Enclosing the natural occupation numbers of GaBr

GaBr has a bond of 2.40 Å, with z pointing from Ga to Br. Ĥ is the Coulomb Hamiltonian of 10 electrons (56 more are frozen) in 8 orbitals: 13σ² 14σ² 7π⁴ 15σ² of Hartree–Fock (RHF) in cc-pVTZ, and the 3 virtual combinations closest to the STO-3G space. Its rounded integrals define a finite-basis problem, not the continuum one. Energies are in mEh, with totals counted from E(RHF) = −4495.826 Eh. The Fock levels are 13σ −970 (92% on Br), 14σ −516 (52% on Ga), 7π −404 (96% on Br), 15σ −344 (66% on Ga), 8π 106 (96% on Ga) and 16σ 253 (76% on Ga). Percentages are uncertified weights of orbitals on atoms and, below, of vectors in excitations i → a of the RHF determinant (only the largest are listed).

ψ is the lowest of 328 ¹A₁ states (in C₂v), and n₁ ≥ … ≥ n₈ are the eigenvalues of its spin-summed one-electron density matrix. Given sharp floors L under its energy and β under the next level, bound them from the energies E and occupations of trial states φ: Ritz vectors in the Hartree–Fock determinant's Krylov spaces. Bounds are rounded outwards. Widths are taken from the printed bounds; other table entries, intermediate steps and diagnostics use unrounded values.

As an exception, sums of occupations come from their rounded bounds. The margin (±) from Weyl's inequality is rounded up.

The second ¹A₁ level (89% 7π → 8π), rounded down, is β = 231. A verified Cholesky factorization of Ĥ − β plus a rank-one term proves that only ψ lies below it (this step needs the whole matrix, and is not timed below). A converged Temple bound gives L ≈ −33.591. By Eckart, the angle between φ and ψ has sin²θ ≤ (E − L)/(β − L). Half of any orbital's occupation is a probability, sin²α, and no measurement separates two states by more than their angle, so α moves by at most θ. By min–max this holds for each n_k.

Krylov 4 lies 0.57292 above L, so θ ≤ arcsin √(0.57292/264.591) ≈ 0.04655. Its n₆ = 0.0338 has α = 0.1304, so ψ's lies between 2 sin²(0.1304 − θ) and 2 sin²(0.1304 + θ), in [0.014, 0.062]. Its n₅ = 1.9317 has α = 1.3850, so ψ's lies between 2 sin²(1.3850 − θ) and 2 sin²(1.3850 + θ), in [1.893, 1.962]. Weyl's inequality with the trace distance gives only n₆ = 0.0338 ± 0.0931, which does not even prove it positive. The last column divides by the uncertified true n₆ = 0.0374.
φ | dimension | ms to find φ | E − L | θ ≤ | true θ (uncertified) | n₅ of φ | of ψ | n₆ of φ | of ψ | width/n₆
RHF | 1 | <0.1 | 33.6 | 0.365 | 0.22 | 2 | [1.746, 2] | 0 | [0, 0.254] | 6.8
Krylov 2 | 2 | 0.7 | 5.50 | 0.145 | 0.087 | 1.9632 | [1.846, 2] | 0.0228 | [0, 0.124] | 3.3
Krylov 4 | 4 | 1 | 0.573 | 0.0466 | 0.031 | 1.9317 | [1.893, 1.962] | 0.0338 | [0.014, 0.062] | 1.3
Krylov 6 | 6 | 2 | 0.107 | 0.0202 | 0.015 | 1.9259 | [1.909, 1.941] | 0.0371 | [0.027, 0.049] | 0.59
Krylov 8 | 8 | 2 | 0.0299 | 0.0107 | 0.0086 | 1.9253 | [1.917, 1.934] | 0.0376 | [0.032, 0.044] | 0.32
Krylov 12 | 12 | 3 | 0.00175 | 0.00258 | 0.0018 | 1.9258 | [1.9238, 1.9278] | 0.0374 | [0.0360, 0.0389] | 0.078

With Krylov 12's θ ≤ 0.00258:
occupation | φ's natural orbital | in φ | α | in ψ
n₁ | 95% 13σ | 1.9998 | 1.5607 | [1.99967, 1.99989]
n₂, n₃ | 100% 7π | 1.9955 | 1.5233 | [1.99499, 1.99598]
n₄ | 66% 14σ | 1.9886 | 1.4953 | [1.9878, 1.9894]
n₅ | 70% 15σ | 1.9258 | 1.3770 | [1.9238, 1.9278]
n₆, n₇ | 100% 8π | 0.0374 | 0.1372 | [0.0360, 0.0389]
n₈ | 100% 16σ | 0.0199 | 0.1000 | [0.0189, 0.0210]

The weak occupations, from n₆ on, add up to [0.0909, 0.0988], while 10 less the others gives [0.0909, 0.0988]. Between 0.02 and 1.98, a common rule for choosing active orbitals, lie n₅ to n₇, and n₈ remains undecided. Lowering L by 0.1 would widen n₆ to [0.027, 0.049], by 1 to [0.011, 0.078] and by 10 to [0, 0.210].

Varying Ga–Br, with new orbitals, Krylov 12 gives:
Ga–Br | E − L | β − L | θ ≤ | n₅ of φ | of ψ | n₆ of φ | of ψ
2.10 Å | 0.000779 | 309 | 0.00159 | 1.9320 (15σ) | [1.9308, 1.9332] | 0.0365 (8π) | [0.0356, 0.0374]
2.40 Å | 0.00175 | 265 | 0.00258 | 1.9258 (15σ) | [1.9238, 1.9278] | 0.0374 (8π) | [0.0360, 0.0389]
2.80 Å | 0.00260 | 217 | 0.00347 | 1.9196 (14σ) | [1.9169, 1.9224] | 0.0372 (8π) | [0.0353, 0.0391]
3.20 Å | 0.00213 | 183 | 0.00342 | 1.9149 (14σ) | [1.9121, 1.9177] | 0.0362 (8π) | [0.0344, 0.0381]
3.80 Å | 0.00183 | 152 | 0.00348 | 1.9093 (14σ) | [1.9063, 1.9122] | 0.0349 (8π) | [0.0330, 0.0368]